# Onsager's bound, improved by the squares of the random-phase approximation: 6 electrons in 5 orbitals of azetidine

Azetidine (C₃H₇N, SMILES C1CNC1, with its heavy atoms numbered from the left). Bond lengths in Å: C2–N 1.47; N–H9 1.01. We keep 6 electrons in 5 localized RHF/cc-pVDZ orbitals, and freeze the other 26. Filled in the mean field: 1 = σ(N–H9), 2 = σ(C2–N), 3 = sp(N). Empty: 4 = σ*(C2–N), 5 = σ*(N–H9).

H = Σ h_pq E_pq + ½ Σ (pq|rs) (E_pq E_rs − δ_qr E_ps), where E_pq = a†_p↑ a_q↑ + a†_p↓ a_q↓. It is defined by these rounded integrals, in millihartree, with h_pq = h_qp and (pq|rs) = (qp|rs) = (rs|pq). Any others are zero.
h11 = −3497, h22 = −3447, h33 = −3198, h44 = −2385, h55 = −2428, h12 = −194, h13 = −132, h14 = 38, h15 = −522, h23 = −125, h24 = 534, h25 = −7, h34 = 18, h35 = −14, h45 = −19
(11|11) = 771, (11|22) = 472, (11|33) = 526, (11|44) = 449, (11|55) = 682, (22|22) = 746, (22|33) = 521, (22|44) = 663, (22|55) = 450, (33|33) = 714, (33|44) = 497, (33|55) = 506, (44|44) = 651, (44|55) = 431, (55|55) = 667
(12|12) = 23, (13|13) = 37, (14|14) = 22, (15|15) = 168, (23|23) = 37, (24|24) = 167, (25|25) = 20, (34|34) = 29, (35|35) = 31, (45|45) = 20
(11|12) = 24, (11|13) = 14, (11|14) = −1, (11|15) = 55, (11|23) = −15, (11|24) = −125, (11|25) = 26, (11|34) = 24, (11|35) = 31, (22|12) = 26, (22|13) = −14, (22|14) = −35, (22|15) = 116, (22|23) = 16, (22|24) = −50, (22|25) = −4, (22|34) = −31, (22|35) = −24, (22|45) = 2, (33|12) = 3, (33|13) = 37, (33|14) = 11, (33|15) = 138, (33|23) = 36, (33|24) = −138, (33|25) = −17, (33|34) = −7, (33|35) = 5, (33|45) = 32, (44|12) = 15, (44|13) = −5, (44|14) = −26, (44|15) = 115, (44|23) = 9, (44|24) = −17, (44|25) = −7, (44|34) = −24, (44|35) = −15, (44|45) = 7, (55|12) = 13, (55|13) = 9, (55|14) = 3, (55|15) = 24, (55|23) = −4, (55|24) = −122, (55|25) = 18, (55|34) = 14, (55|35) = 25, (55|45) = 6
(12|13) = −7, (12|14) = −19, (12|15) = 12, (12|23) = −5, (12|24) = −14, (12|25) = 16, (12|34) = −1, (12|45) = −16, (13|14) = 10, (13|15) = 14, (13|23) = 6, (13|24) = −5, (13|25) = −2, (13|34) = 4, (13|35) = 25, (13|45) = 5, (14|15) = −5, (14|24) = −4, (14|25) = −14, (14|34) = 6, (14|35) = 5, (14|45) = 17, (15|23) = 4, (15|24) = −57, (15|25) = −8, (15|34) = 3, (15|35) = −7, (15|45) = 11, (23|24) = −14, (23|25) = −9, (23|34) = −25, (23|35) = −5, (23|45) = 5, (24|25) = −3, (24|34) = −6, (24|35) = 2, (24|45) = −8, (25|34) = 4, (25|35) = 6, (25|45) = −18, (34|35) = 8, (35|45) = −1

Proved bounds are rounded outwards, the gaps between them come from the printed numbers, and a number after “at most” is rounded up. Means, estimates and other approximate numbers below are rounded one at a time, so a list of them can miss its exact total in the last digit, and one that shows as zero may just be small. The bounds and gains that are used to compare choices come from unrounded coefficients, so a proof with rounded ones can differ from them. Choices that are combined are tuned again together, so their gains do not simply add.

The aim is to bound the lowest energy E of 6 electrons from below, by writing H as nonnegative operators plus a one-electron operator. Write E12 for E_pq with p = 1 and q = 2, n1 = E11, T12 = E12 + E21 and |A|² = A†A.

## The repulsion as a sum of squares

Measure the densities from their mean-field values: δn1 = n1 − 2, δn2 = n2 − 2, δn3 = n3 − 2, δn4 = n4 and δn5 = n5. Let X_pq be δn_p for p = q and T_pq for p < q, and W = ½ Σ (pq|rs) X_pq X_rs, summed over p ≤ q and r ≤ s. Then H − W = Σ h_pq E_pq + J − S. Here J is the mean field's Hartree potential less its Hartree energy, and S = ½ Σ (pr|rq) E_pq is the self-interaction:
J = −10538 + 3538 n1 + 3478 n2 + 3522 n3 + 3218 n4 + 3276 n5 + 106 T12 + 74 T13 − 50 T14 + 618 T15 + 74 T23 − 626 T24 + 10 T25 − 28 T34 + 24 T35 + 68 T45
S = 510.5 n1 + 496.5 n2 + 424 n3 + 444.5 n4 + 453 n5 + 22 T12 + 22.5 T13 − 13 T14 + 68.5 T15 + 22.5 T23 − 64.5 T24 + 6.5 T25 − 18 T34 + 17.5 T35 + 6.5 T45

Completing the square in each X in turn (a Cholesky factorization) writes W as a sum of squares of Hermitian operators, whose weights are all positive: δn1 386, δn2 229, δn3 134, δn4 29, δn5 29, T12 9.5, T13 14, T14 1.8, T15 49, T23 12, T24 33, T25 1.8, T34 2.8, T35 3.4, T45 0.46. Dropping W, as Onsager did, leaves
H ≥ −10538 − 469.5 n1 − 465.5 n2 − 100 n3 + 388.5 n4 + 395 n5 − 110 T12 − 80.5 T13 + T14 + 27.5 T15 − 73.5 T23 − 27.5 T24 − 3.5 T25 + 8 T34 − 7.5 T35 + 42.5 T45
A one-electron operator is least when the lowest eigenvectors of its matrix are filled with two electrons each. Its eigenvalues, rounded down, are −601.8, −358.7, −76.9, 350.2 and 435.4, so E ≥ −10538 − 2·601.8 − 2·358.7 − 2·76.9 = −12612.8. Here and below, weights and slacks are shown rounded, but the weights' signs and the bounds on the eigenvalues were checked in exact arithmetic.

## A trial state

H is small enough to diagonalize numerically, so we use the ground state and its energy to choose a short trial state, allowing up to seven configurations and 26 determinants in all. For an upper bound, mix these configurations, where |↑2↓02⟩ means a†_1↑ a†_2↑ a†_2↓ a†_3↓ a†_5↑ a†_5↓ acting on the vacuum, and so on:
φ1 = |22200⟩
φ2 = |20220⟩
φ3 = |02202⟩
φ4 = |↑↑2↓↓⟩ − 2|↑↓2↑↓⟩ + |↑↓2↓↑⟩ + |↓↑2↑↓⟩ − 2|↓↑2↓↑⟩ + |↓↓2↑↑⟩
φ5 = |22002⟩
φ6 = |22020⟩
φ7 = |↑2↓02⟩ − |↓2↑02⟩
The determinant |22200⟩ has the energy −2·3497 − 2·3447 − 2·3198 + 771 + 746 + 714 + 4·472 + 4·526 + 4·521 − 2·23 − 2·37 − 2·37 = −12171. By the Slater–Condon rules, the lower triangle of ⟨φi|H + 12171|φj⟩ is
φ1: 0
φ2: 167, 1859
φ3: 168, 0, 1884
φ4: −342, −246, −246, 23904
φ5: 31, 0, 37, 0, 1605
φ6: 29, 37, 0, 0, 20, 1593
φ7: 14, 0, −186, 18, −232, 0, 3130
Take ψ = 200 φ1 − 17 φ2 − 17 φ3 + 2 φ4 − 4 φ5 − 3 φ6 − 2 φ7. Then ⟨ψ|H + 12171|ψ⟩ = −1391082 and ⟨ψ|ψ⟩ = 40659, so E ≤ −12171 − 1391082/40659 ≤ −12205.2.

## Where the slack is

Dropping W treats every X as if it could stay at zero. But in |22200⟩ a transition density T_ia, from an orbital i to an emptier orbital a, has ⟨T_ia²⟩ = n_i − n_a, so the loss should be near ½ Σ (n_i − n_a)(ia|ia) = 22 + 168 + 167 + 20 + 29 + 31 = 437. The bounds are in fact about 407.6 apart, of which ⟨W⟩ in ψ is 375.8, and 31.8 is the one-electron operator's mean in ψ above its minimum.

## Squares that nearly vanish on the ground state

The de-excitation E_ia gives zero on the mean-field state, so a square built around it wastes little. With a little T_ia added, w E_ia + c T_ia = (w + c) E_ia + c E_ai has the form of an annihilation operator of the random-phase approximation. For any C = Σ c_pq X_pq and w > 0,
|w E_ia + C|²/w = w E_ai E_ia + ½ (T_ia C + C T_ia) + C²/w + ½ [E_ai − E_ia, C].
The two middle terms come out of W. The commutator is a one-electron operator, by [E_pq, E_rs] = δ_qr E_ps − δ_ps E_rq. The first term has to be paid for by the gap between the two orbitals' levels, which are the coefficients of n_i and n_a in the bound on H above. The operator E_ai E_ia is at most 2, and vanishes if a is empty or i is full, so for any split w = u + v with u, v ≥ 0,
2u (2 − n_i) + 2v n_a − w E_ai E_ia ≥ 0.
Subtracting this from H raises level i by 2u and lowers level a by 2v. For an estimate take C = c T_ia alone. It uses up the term ½ K T_ia² of W, where K = (ia|ia), when c + c²/w = K/2, and its commutator c (n_a − n_i) then gains c for each electron that i has more than a. The levels meet when 2w + 2c reaches their gap Δ, which gives c = KΔ/(2K + 2Δ).

| excitation i → a | K | Δ | c | w | estimated gain |
| --- | --- | --- | --- | --- | --- |
| 1 → 4 | 22 | 858 | 10.7 | 418 | 21 |
| 1 → 5 | 168 | 864.5 | 70.3 | 362 | 141 |
| 2 → 4 | 167 | 854 | 70 | 357 | 140 |
| 2 → 5 | 20 | 860.5 | 10 | 420 | 20 |
| 3 → 4 | 29 | 488.5 | 13.7 | 231 | 27 |
| 3 → 5 | 31 | 495 | 14.6 | 233 | 29 |

Excitations that share an orbital have to share its distance from the Fermi level, so begin with the best set that share none, leaving out any that gains under a tenth as much as the largest. That is 1 → 5 and 2 → 4, for an estimated gain of 281. Once T_ia² is used up, W can stay positive only if its other terms with T_ia go too. So each further X_pq enters C with about (ia|pq)/(1 + 2c/w), less whatever any other squares already take of that coupling. Since all the levels have to fit around one Fermi level, we take w and its split into u and v from a numerical optimization of every coefficient, and then tune them to suit this rule for C.

For 1 → 5 take u = 270 and v = 0:
1080 − 540 n1 − 270 E51E15 ≥ 0
|270 E15 + C15|²/270 ≥ 0, with C15 = 66.1 T15 + 29 δn1 + 75 δn2 + 84 δn3 + 77 δn4 + 8 δn5 + 7 T12 + 9 T13 − 4 T14 + 2 T23 − 19.1 T24 − 6 T25 + 2 T34 − 5 T35 + 7 T45
½ [E51 − E15, C15] = −66.1 n1 + 66.1 n5 + 3 T12 + 2.5 T13 − 3.5 T14 + 10.5 T15 + 3.5 T25 + 4.5 T35 − 2 T45

For 2 → 4 take u = 270 and v = 0:
1080 − 540 n2 − 270 E42E24 ≥ 0
|270 E24 + C24|²/270 ≥ 0, with C24 = 65.6 T24 − 81 δn1 − 26 δn2 − 85 δn3 − 4 δn4 − 81 δn5 − 9 T12 − 2 T13 − 3 T14 − 19.1 T15 − 9 T23 − 3 T25 − 4 T34 + T35 − 5 T45
½ [E42 − E24, C24] = −65.6 n2 + 65.6 n4 + 1.5 T12 − 4.5 T14 + 2 T23 − 11 T24 + 2.5 T25 − 4.5 T34 − 1.5 T45

Subtract all these nonnegative operators from H. An exact Cholesky factorization confirms that what remains of W is still a sum of squares. Its terms in the T_ia² are roughly
11 T14² + 0.37 T15² + 0.61 T24² + 9.8 T25² + 14 T34² + 15 T35²
Dropping it leaves
H ≥ −12698 + 136.6 n1 + 140.1 n2 − 100 n3 + 322.9 n4 + 328.9 n5 − 114.5 T12 − 83 T13 + 9 T14 + 17 T15 − 75.5 T23 − 16.5 T24 − 9.5 T25 + 12.5 T34 − 12 T35 + 46 T45
Its eigenvalues, rounded down, are −166.5, 88.7, 247.4, 281.2 and 377.4, so E ≥ −12698 − 2·166.5 + 2·88.7 + 2·247.4 = −12358.8.

The lower bound is at most 153.6 below the upper bound. Evaluating each nonnegative part in ψ shows where that slack lies.

| part | slack |
| --- | --- |
| the bound on E51E15 | 4.1 |
| the square for 1 → 5 | 11.2 |
| the bound on E42E24 | 4.0 |
| the square for 2 → 4 | 10.8 |
| what remains of W | 103.2 |
| the one-electron part | 20.3 |

## What to add next

- A square for another excitation takes its exchange integral out of W, but competes for the same gaps.
- The bound on E_ai E_ia is loose when both electrons have moved from i to a. Squares of pair operators can put that slack to use. A plain square leaves a loss of K − 2c = K²/(K + Δ), which is roughly twice the pair's true correlation energy, so they should win back about half of that.
- Any sum q of the δn is an integer, so q(q + 1) ≥ 0 and q(q − 1) ≥ 0. Subtracting a multiple of the first spends some of W to lower those orbitals' levels, and of the second to raise them, which can leave more room for u and v.
- A leftover term in T_ia lets the one-electron part mix i and a without paying any repulsion. Centring the squares on another density adds that density's potential, which can cancel the term.

With every coefficient optimized numerically, the inequalities used so far would give about −12355.6. The table has a selection of candidates. The last column is how much each candidate would add to that, optimized in the same way (computed, not proved).

| candidate | evidence | gain |
| --- | --- | --- |
| a square for 1 → 4 | what remains of W's T14² term is 21 in ψ, and level 4 is now 186 above level 1 | 16.0 |
| a square for 2 → 5 | what remains of W's T25² term is 19 in ψ, and level 5 is now 189 above level 2 | 14.5 |
| a square for 3 → 4 | what remains of W's T34² term is 28 in ψ, and level 4 is now 423 above level 3 | 29.3 |
| a square for 3 → 5 | what remains of W's T35² term is 29 in ψ, and level 5 is now 429 above level 3 | 31.3 |
| pair squares for 1 → 5 | ½ K²/(K + Δ) ≈ 13.7 | 12.7 |
| pair squares for 2 → 4 | ½ K²/(K + Δ) ≈ 13.7 | 12.6 |
| a downward shift of levels 2 and 4 | now at 140 and 323 | 0.0 |
| an upward shift of levels 2 and 4 | now at 140 and 323 | 0.0 |
| new centres | T15 has the coefficient 17, and level 5 is now 192 above level 1 | 12.3 |

Go through the best candidates in order of gain, keeping each that still adds enough to those already kept, up to three now and two more in a second and last round. What counts as enough is set afresh in each round, from its best gain and the distance to the upper bound. Take a square for 3 → 5, a square for 3 → 4 and a square for 1 → 4, for a bound of about −12284.8.

After that the others would add: a square for 2 → 5, 13.9; pair squares for 1 → 5, 13.3; pair squares for 2 → 4, 11.8; a downward shift of levels 2 and 4, 0.0; an upward shift of levels 2 and 4, 0.1; new centres, 6.3.

Take a square for 2 → 5 and pair squares for 1 → 5 as well, for a bound of about −12257.7.

## The improved proof

Start again from Onsager's form of H, with new weights and with operators D in place of the C. The weights are found as before, and the D follow the same rule as the C. With that rule and the rounding, the proof can fall short of the optimized bound.

With the pair operator P_p = a_p↓ a_p↑, the bound on E_ai E_ia still holds after subtracting 2u |P_i†|² + 2v |P_a|². Put in their place 2u |P_i† + t P_a†|² + 2v |P_a + t P_i|², which nearly vanish if −t is near the amplitude for moving the pair from i to a. Since 2 (P_a†P_i + P_i†P_a) = T_ia² − 2 E_ai E_ia + n_a − n_i, 2|P_i|² ≤ n_i and 2|P_a†|² ≤ 2 − n_a, that gives
2u (2 − n_i) + 2v n_a + ½ s (T_ia² + n_a − n_i) + u t² (2 − n_a) + v t² n_i − w E_ai E_ia ≥ 0,
where s = 2 (u + v) t and w = u + v + s. We round u t² and v t² up.

For 1 → 5 take u = 220, v = 0 and s = 60, so that t ≈ 0.14:
888.2 − 470 n1 + 25.9 n5 + 30 T15² − 280 E51E15 ≥ 0
|280 E15 + D15|²/280 ≥ 0, with D15 = 45.1 T15 + 33 δn1 + 84 δn2 + 95 δn3 + 86 δn4 + 10 δn5 + 8 T12 + 11 T13 − 3.6 T14 + 2 T23 − 21.6 T24 − 5.6 T25 + 1.7 T34 − 4.2 T35 + 8 T45
½ [E51 − E15, D15] = −45.1 n1 + 45.1 n5 + 2.8 T12 + 2.1 T13 − 4 T14 + 11.5 T15 + 4 T25 + 5.5 T35 − 1.8 T45

For 2 → 4 take u = 240 and v = 0:
960 − 480 n2 − 240 E42E24 ≥ 0
|240 E24 + D24|²/240 ≥ 0, with D24 = 64.2 T24 − 78 δn1 − 25 δn2 − 80 δn3 − 3 δn4 − 78 δn5 − 8 T12 − 2 T13 − 2.6 T14 − 18.5 T15 − 9 T23 − 2.3 T25 − 3.1 T34 + 0.8 T35 − 4 T45
½ [E42 − E24, D24] = −64.2 n2 + 64.2 n4 + 1.3 T12 − 4 T14 + 1.55 T23 − 11 T24 + 2 T25 − 4.5 T34 − 1.15 T45

For 3 → 5 take u = 59 and v = 0:
236 − 118 n3 − 59 E53E35 ≥ 0
|59 E35 + D35|²/59 ≥ 0, with D35 = 12.4 T35 + 21 δn1 − 12 δn2 + 7 δn3 − 7 δn4 + 17 δn5 + 17 T13 + 2.1 T14 − 0.9 T15 − 2 T23 + 0.2 T24 + 2.6 T25 + 2.9 T34
½ [E53 − E35, D35] = −12.4 n3 + 12.4 n5 + 0.45 T13 + 8.5 T15 − 1.3 T23 − T25 − 5 T35 + 1.45 T45

For 3 → 4 take u = 53 and v = 0:
212 − 106 n3 − 53 E43E34 ≥ 0
|53 E34 + D34|²/53 ≥ 0, with D34 = 11.5 T34 + 13 δn1 − 20 δn2 − 8 δn3 − 16 δn4 + 6 δn5 − T12 + T13 + 2.4 T14 + 0.3 T15 − 17 T23 − 0.7 T24 + 1.8 T25 + 2.6 T35
½ [E43 − E34, D34] = −11.5 n3 + 11.5 n4 − 1.2 T13 + 0.5 T14 + 0.35 T23 − 8.5 T24 + 4 T34 + 1.3 T45

For 1 → 4 take u = 40 and v = 0:
160 − 80 n1 − 40 E41E14 ≥ 0
|40 E14 + D14|²/40 ≥ 0, with D14 = 8.2 T14 − 22 δn2 + 7 δn3 − 16 δn4 + 2 δn5 − 12 T12 + 6 T13 − 0.5 T15 − 0.4 T24 − 5.4 T25 + 1.8 T34 + 1.5 T35 + 10 T45
½ [E41 − E14, D14] = −8.2 n1 + 8.2 n4 + 0.2 T12 − 0.9 T13 + 8 T14 − 5 T15 − 6 T24 + 3 T34 − 0.25 T45

For 2 → 5 take u = 37 and v = 0:
148 − 74 n2 − 37 E52E25 ≥ 0
|37 E25 + D25|²/37 ≥ 0, with D25 = 7.3 T25 + 16 δn1 − 3 δn2 − 9 δn3 − 5 δn4 + 11 δn5 + 9 T12 − T13 − 5 T14 − 0.7 T15 − 6 T23 − 0.3 T24 + 1.2 T34 + 1.7 T35 − 11 T45
½ [E52 − E25, D25] = −7.3 n2 + 7.3 n5 + 0.35 T12 + 4.5 T15 − 0.85 T23 + 5.5 T24 − 7 T25 − 3 T35 − 0.15 T45

Subtract all these nonnegative operators from H. An exact Cholesky factorization confirms that what remains of W is still a sum of squares. Its terms in the T_ia² are roughly
0.19 T14² + 0.17 T15² + 0.44 T24² + 0.22 T25² + 0.19 T34² + 0.17 T35²
Dropping it leaves
H ≥ −13142.2 + 133.8 n1 + 160 n2 + 147.9 n3 + 304.6 n4 + 304.3 n5 − 114.65 T12 − 80.95 T13 + 0.5 T14 + 8 T15 − 73.25 T23 − 7.5 T24 − 1.5 T25 + 5.5 T34 − 5 T35 + 43.1 T45
Its eigenvalues, rounded down, are −34.1, 211.4, 261.3, 263.3 and 348.4, so E ≥ −13142.2 − 2·34.1 + 2·211.4 + 2·261.3 = −12265.

The lower bound is at most 59.8 below the upper bound. Evaluating each nonnegative part in ψ shows where that slack lies.

| part | slack |
| --- | --- |
| the bound on E51E15 | 1.4 |
| the square for 1 → 5 | 3.3 |
| the bound on E42E24 | 3.6 |
| the square for 2 → 4 | 12.9 |
| the bound on E53E35 | 0.1 |
| the square for 3 → 5 | 4.8 |
| the bound on E43E34 | 0.1 |
| the square for 3 → 4 | 4.9 |
| the bound on E41E14 | 1.2 |
| the square for 1 → 4 | 5.2 |
| the bound on E52E25 | 1.1 |
| the square for 2 → 5 | 4.6 |
| what remains of W | 5.5 |
| the one-electron part | 11.0 |
| rounding of the total and of the rows above | 0.1 |

## Result

So −12265.0 ≤ E ≤ −12205.2 is proved for this Hamiltonian. The window is 59.8 millihartree wide, against the 34.2 by which the upper bound lies below the mean-field determinant. Diagonalizing in floating point gives E ≈ −12207.1, which isn't part of the proof.